Weighted cluster bounds for the depleted Kondo model on the frustrated diamond chain at n = 1

Spin-½ electrons move on an infinite one-dimensional lattice with sites A, B and C in each cell. Each site i of kind A also has a localized spin ½, labelled i′. Each cell's bonds, with the far end's cell offset in brackets, are of two types:
  α (sides): A–B, A–C, B–A(1), C–A(1)
  β (short diagonals): B–C
Coordination numbers are 4 for A, and 3 for B and C.

  H = −Σ_bonds t T_ij + Σ_sites J_K S_i·S_i′,

with T_ij = Σ_σ (c†_iσ c_jσ + h.c.), n_i = n_i↑ + n_i↓ and S_i the spin at i. Here t = 1; J_K = 6 on A; J_K = 0 on B and C. There is n = 1 electron per site, and e is the ground-state energy per site. How well do clusters of 2 to 6 sites, and stars, bound e from below?

Bounds are rounded outwards (lower ones down, upper ones up), and levels are rounded down unless marked “about”. Unless stated otherwise, gaps and percentages come from the printed numbers.

Single bonds. Sharing each site's terms equally among its bonds writes H as a sum of two-site operators h.
  α, 4 per cell (1 = A, 2 = B): h = −T_12 + 1.5 S_1·S_1′. With N = 0 to 4 electrons the lowest levels are 0, −0.5625 − 0.0625√337 ≥ −1.7099, −2.1557, −0.5625 − 0.0625√337 ≥ −1.7099 and 0.
  β, 1 per cell (1 = B, 2 = C): h = −T_12. The levels are 0, −1, −2, −1 and 0.
The minima add, so e ≥ [4 × (−2.1557) − 2]/3 ≥ −3.5410.

Stars. Give each site its own terms and half of each of its bonds. Its neighbours then enter through a single orbital 2, with hopping ½√(Σt²).
  A: Σt² = 4 × 1², so h = −T_12 + 6 S_1·S_1′, with lowest levels 0, −2.25 − 0.25√97 ≥ −4.7123, −4.7351, −2.25 − 0.25√97 ≥ −4.7123 and 0 for N = 0 to 4.
  B and C: Σt² = 3 × 1², so h = −√0.75 T_12, with lowest levels 0, −0.5√3 ≥ −0.8661, −√3 ≥ −1.7321, −0.5√3 ≥ −0.8661 and 0 for N = 0 to 4.
So e ≥ [−4.7351 + 2 × (−1.7321)]/3 = −2.7331.

Upper bounds come from trial states. Uncorrelated sites, filled at random so as to minimize just the on-site terms, have energy −1.5. A Fermi sea among frozen local spins (hardly any net spin) gives e ≤ −1.58016. Matrix-product states of bond dimension 16 and 40 give e ≤ −2.38159 and −2.38259. A gap is the distance from a lower bound to −2.38259, relative to the energy −1.5 + 2.38259 = 0.88259 gained over the uncorrelated sites.

Anderson's clusters. Averaging a ground state over the lattice's symmetries keeps its energy and gives equivalent terms equal means. The equivalent sites are B ~ C. So if a cluster operator h has the same total coefficient, for each type of term, as one cell of H − μ Σ n_i, then 3e − 3μ = ⟨h⟩, which is at least the lowest level λ of h over all sectors of particle number and Sᶻ. Each bound has its own best μ, and a cluster's means refer to a mixture of the lowest states of h with the right density. The table gives the lower bound on e when each total is shared equally, and when the shares are optimized. Sites are named by position, so B1 is site B of cell 1.
row | sites | shape | bonds | largest sector | equal weights | optimized | gap | seconds
(a) | A0 B0 C0 | triangle | 2α 1β | 18 | −2.56498 | −2.56498 | 21% | <0.1
(b) | A0 B0 C0 A1 | two triangles | 4α 1β | 104 | −2.48461 | −2.48461 | 12% | <0.1
(c) | B0 C0 A1 B1 C1 | two triangles | 4α 2β | 200 | −2.39584 | −2.39584 | 1.5% | 0.1
(d) | A0 B0 C0 A1 B1 | two triangles, one dangling site | 5α 1β | 325 | −2.52321 | −2.42896 | 5.3% | 0.5
(e) | A0 B0 C0 A1 B1 C1 | three triangles | 6α 2β | 1250 | −2.44347 | −2.38512 | 0.29% | 1
With equal weights (d) and (e) each lose to some smaller cluster.

Number the sites as listed, from 1. Row (d) has bonds α 12 13 24 34 45, β 23. Its optimized weights, at μ = 1, round to
  h = −0.8(T_12 + T_13)/2 − 2.43(T_24 + T_34)/2 − 0.77 T_45 − T_23 + 0.05 S_1·S_1′ + 5.95 S_4·S_4′ − 0.14 n_1 − 0.86 n_4 − 2(n_2 + n_3)/2.
With 0, 1, 2, … electrons the lowest levels are about 0.00, −6.14, −8.36, −10.255, −10.281, −10.287, −10.287, −10.287, −10.280, −10.22, −6.00. The proved minimum gives e ≥ [−10.28720 + 1 × 3]/3 ≥ −2.42907. A separate certificate, not shown, has less rounded coefficients, and its own minimum over all particle numbers gives −2.42896.

Row (e) has bonds α 12 13 24 34 45 46, β 23 56. In its certificate, at μ = 1, h is the sum over rows of the coefficient times the average of the operators.
operators | equal share | mean at equal shares (uncertified) | optimized coefficient, rounded
T_ij on α bonds, total −4:
  T_12, T_13 | 1/3 | 0.40 | −0.644
  T_24, T_34 | 1/3 | 0.35 | −2
  T_45, T_46 | 1/3 | 0.35 | −1.356
T_ij on β bonds, total −1:
  T_23 | 1/2 | 1.85 | −0.995
  T_56 | 1/2 | 1.93 | −0.005
S_i·S_i′ on A, total 6:
  S_1·S_1′ | 1/2 | −0.68 | 0.012
  S_4·S_4′ | 1/2 | −0.64 | 5.988
n_i on A, total −1:
  n_1 | 1/2 | 1.09 | −0.098
  n_4 | 1/2 | 1.14 | −0.902
n_i on B and C, total −2:
  n_2, n_3 | 1/2 | 0.92 | −1.991
  n_5, n_6 | 1/2 | 0.96 | −0.009
The levels are about 0.00, −6.04, −8.16, −10.10, −10.152, −10.155, −10.156, −10.156, −10.156, −10.156, −10.155, −10.139, −6.00. The proved minimum gives e ≥ [−10.15635 + 1 × 3]/3 = −2.38545. A separate certificate with less rounded coefficients gives −2.38512. Equal weights let ⟨T_56⟩ exceed ⟨T_23⟩ by 0.08, and the optimum brings both to about 1.89.

Reweighting (e) gains 0.05835, or 96% of its gap at equal weights. By the unrounded bounds of separate runs, reweighting only n_i gives 23% of that gain, only T_ij gives 17% and only S_i·S_i′ gives 7%. Reweighting all but n_i gives 91%, all but T_ij gives 32% and all but S_i·S_i′ gives 55%.

Result: −2.38512 ≤ e ≤ −2.38259, a gap of 0.29%. The lower bound comes from the separate certificate for row (e). The best mean-field energy found, −1.58016, is too high by 0.80243 to 0.80496.